Order of two Bloch levels at X in an orthorhombic lattice with space group P222₁

A particle in the infinite continuum has H = −∇² + V, with

V = 0.8 C₁ + 0.8 C₂ − 0.8 C₃ − C₄
C₁ = cos x
C₂ = sin x cos z
C₃ = sin y sin z
C₄ = cos x cos y

The coordinates are the phases bᵢ·r of the cell's reciprocal basis, so ∇² = ∂x² + 1.5∂y² + 0.5∂z², with energies in units of ħ²b₁²/2m. Reciprocal vectors G = (h, j, l) have integer entries, and |G|² = h² + 1.5j² + 0.5l².

At Bloch vector k = (1/2, 0, 0), sector A is odd under (x, y, z) → (−x, −y, z + π) and (−x, y, −z + π). Sector B is even under (−x, −y, z + π) and (−x, y, −z + π). Bound their lowest levels, E_A and E_B, and Δ = E_B − E_A.

Bounds are rounded outwards (lower ones down, upper ones up), and each term in a sum's upper bound is rounded up. Percentages, and bounds on Δ for this V, come from the printed numbers.

Term by term V ≥ −(0.8×1 + 0.8×1 + 0.8×1 + 1×1) = −3.4, and subdividing the cell proves V ≥ v = −2.09.

Sector A has symmetrized waves of kinetic energy 0.25, 0.75, 1.75, …, of which seven are needed.

function | kinetic energy t | mean square
f₁ = sin(x/2) | 0.25 | 1/2
f₂ = cos(x/2) cos z | 0.75 | 1/4
f₃ = sin(x/2) cos y | 1.75 | 1/4
f₄ = sin(3x/2) | 2.25 | 1/2
f₅ = sin(x/2) sin y sin z | 2.25 | 1/8
f₆ = cos(3x/2) cos z | 2.75 | 1/4
f₇ = sin(3x/2) cos y | 3.75 | 1/4

C₁f₁ = −(1/2) f₁ + (1/2) f₄
C₂f₁ = (1/2) f₂ − (1/2) f₆
C₃f₁ = f₅
C₄f₁ = −(1/2) f₃ + (1/2) f₇
Vf₁ = −0.4 f₁ + 0.4 f₂ + 0.5 f₃ + 0.4 f₄ − 0.8 f₅ − 0.4 f₆ − 0.5 f₇

So f₁ has energy θ = 0.25 − 0.4 = −0.15, and squared couplings (after normalization) w₂ = 0.4²/2 = 0.08, w₃ = 0.5²/2 = 0.125, w₄ = 0.4² = 0.16, w₅ = 0.8²/4 = 0.16, w₆ = 0.4²/2 = 0.08 and w₇ = 0.5²/2 = 0.125. W = V − v is nonnegative with mean 1.69 in f₁, so Cauchy–Schwarz gives W ≥ |Wf₁⟩⟨Wf₁|/⟨f₁, Wf₁⟩ (Aronszajn). This rank-one term lifts the lowest level of −∇² + v from −1.84 to at least E, for any E between that and the next level, −1.34, at which Σ w/(t + v − E) ≤ 1.69²/(E + 1.84) − 1.69. At E = −1.37 the left side is 0.08/0.03 + 0.125/1.03 + 0.32/1.53 + 0.08/2.03 + 0.125/3.03 ≤ 2.667 + 0.122 + 0.210 + 0.040 + 0.042 = 3.081 and the right is at least 4.386, so E_A ≥ −1.37. V averages 0.4 in f₂, so f₁ + u f₂ has energy (−0.15 + 0.4 u + 0.575 u²)/(1 + 0.5 u²), and u = −0.29 gives E_A ≤ −0.20.

Sector B starts at t = 0.25, 0.75, 1.75, …, of which seven are needed.

function | t | mean square
g₁ = cos(x/2) | 0.25 | 1/2
g₂ = sin(x/2) cos z | 0.75 | 1/4
g₃ = cos(x/2) cos y | 1.75 | 1/4
g₄ = cos(3x/2) | 2.25 | 1/2
g₅ = cos(x/2) sin y sin z | 2.25 | 1/8
g₆ = sin(3x/2) cos z | 2.75 | 1/4
g₇ = cos(3x/2) cos y | 3.75 | 1/4

C₁g₁ = (1/2) g₁ + (1/2) g₄
C₂g₁ = (1/2) g₂ + (1/2) g₆
C₃g₁ = g₅
C₄g₁ = (1/2) g₃ + (1/2) g₇
Vg₁ = 0.4 g₁ + 0.4 g₂ − 0.5 g₃ + 0.4 g₄ − 0.8 g₅ + 0.4 g₆ − 0.5 g₇

Here θ = 0.25 + 0.4 = 0.65, and w₂ = 0.4²/2 = 0.08, w₃ = 0.5²/2 = 0.125, w₄ = 0.4² = 0.16, w₅ = 0.8²/4 = 0.16, w₆ = 0.4²/2 = 0.08 and w₇ = 0.5²/2 = 0.125. Now W has mean 2.49, and E = −1.35 lies between −1.84 and −1.34. The sum is 0.08/0.01 + 0.125/1.01 + 0.32/1.51 + 0.08/2.01 + 0.125/3.01 ≤ 8.000 + 0.124 + 0.212 + 0.040 + 0.042 = 8.418, against 2.49²/0.49 − 2.49 ≥ 10.163, so E_B ≥ −1.35. V averages −0.4 in g₂, so g₁ + u g₂ has energy (0.65 + 0.4 u + 0.175 u²)/(1 + 0.5 u²), and u = −2.4 gives E_B ≤ 0.18.

So far −1.15 ≤ Δ ≤ 1.55, which leaves the order open. Now let P project on a sector's n functions of least kinetic energy, listed above or not. Ritz's upper bound ignores the rest. Schur's lower bound keeps the couplings to them, but lowers V to −2.09 among them. Aronszajn's lowers W = V + 2.09 ≥ 0 to WP(PWP)⁻¹PW, and also bounds the second level, which Temple's inequality needs.

sector | n | Ritz (upper) | Schur | Aronszajn | Temple | (upper − best lower)/splitting | time
A | 1 | −0.15 | −1.44 | −1.37 | no bound | 294% | 5 ms
A | 3 | −0.28 | −0.80 | −0.68 | −2.49 | 96% | 4 ms
A | 7 | −0.41 | −0.61 | −0.57 | −0.78 | 39% | 5 ms
A | 17 | −0.4956 | −0.5047 | −0.5039 | −0.5338 | 2.0% | 6 ms
A | 41 | −0.50236 | −0.50254 | −0.50253 | −0.50372 | 0.041% | 10 ms
A | 92 | −0.5025039 | −0.5025061 | −0.5025060 | −0.5025315 | 0.00051% | 21 ms
B | 1 | 0.65 | −1.39 | −1.35 | no bound | 481% | 5 ms
B | 3 | 0.17 | −0.51 | −0.36 | no bound | 128% | 4 ms
B | 7 | 0.02 | −0.23 | −0.16 | −1.37 | 43% | 5 ms
B | 17 | −0.0804 | −0.0895 | −0.0887 | −0.1607 | 2.0% | 5 ms
B | 41 | −0.08667 | −0.08706 | −0.08705 | −0.09277 | 0.091% | 8 ms
B | 92 | −0.0869886 | −0.0869914 | −0.0869913 | −0.0870665 | 0.00065% | 20 ms

Hence 0.4155126 ≤ Δ ≤ 0.4155174, and A is lower. Among all the levels at this k (uncertified), E_A is band 1 and E_B is band 2.

First-order perturbation theory gives Δ = 0.8. Second order gives −0.15 − 0.08/0.5 − 0.125/1.5 − 0.32/2 − 0.08/2.5 − 0.125/3.5 ≈ −0.621 for A, which is provably too low, by about 29% of |Δ|. For B it gives 0.65 − 0.08/0.5 − 0.125/1.5 − 0.32/2 − 0.08/2.5 − 0.125/3.5 ≈ 0.179, which is provably too high, by about 64% of |Δ|.

By Hellmann–Feynman, ⟨C⟩ is a level's slope in that term's amplitude. The means in the converged states are uncertified, and the last column is proved.

term | mean in f₁ | in state A | in g₁ | in state B | Δ without the term
C₁ | −1/2 | −0.64 | 1/2 | −0.45 | [−0.000001, 0.000001]
C₂ | 0 | −0.17 | 0 | −0.39 | [0.545, 0.546]
C₃ | 0 | 0.16 | 0 | 0.08 | [0.381, 0.382]
C₄ | 0 | 0.26 | 0 | 0.21 | [0.387, 0.388]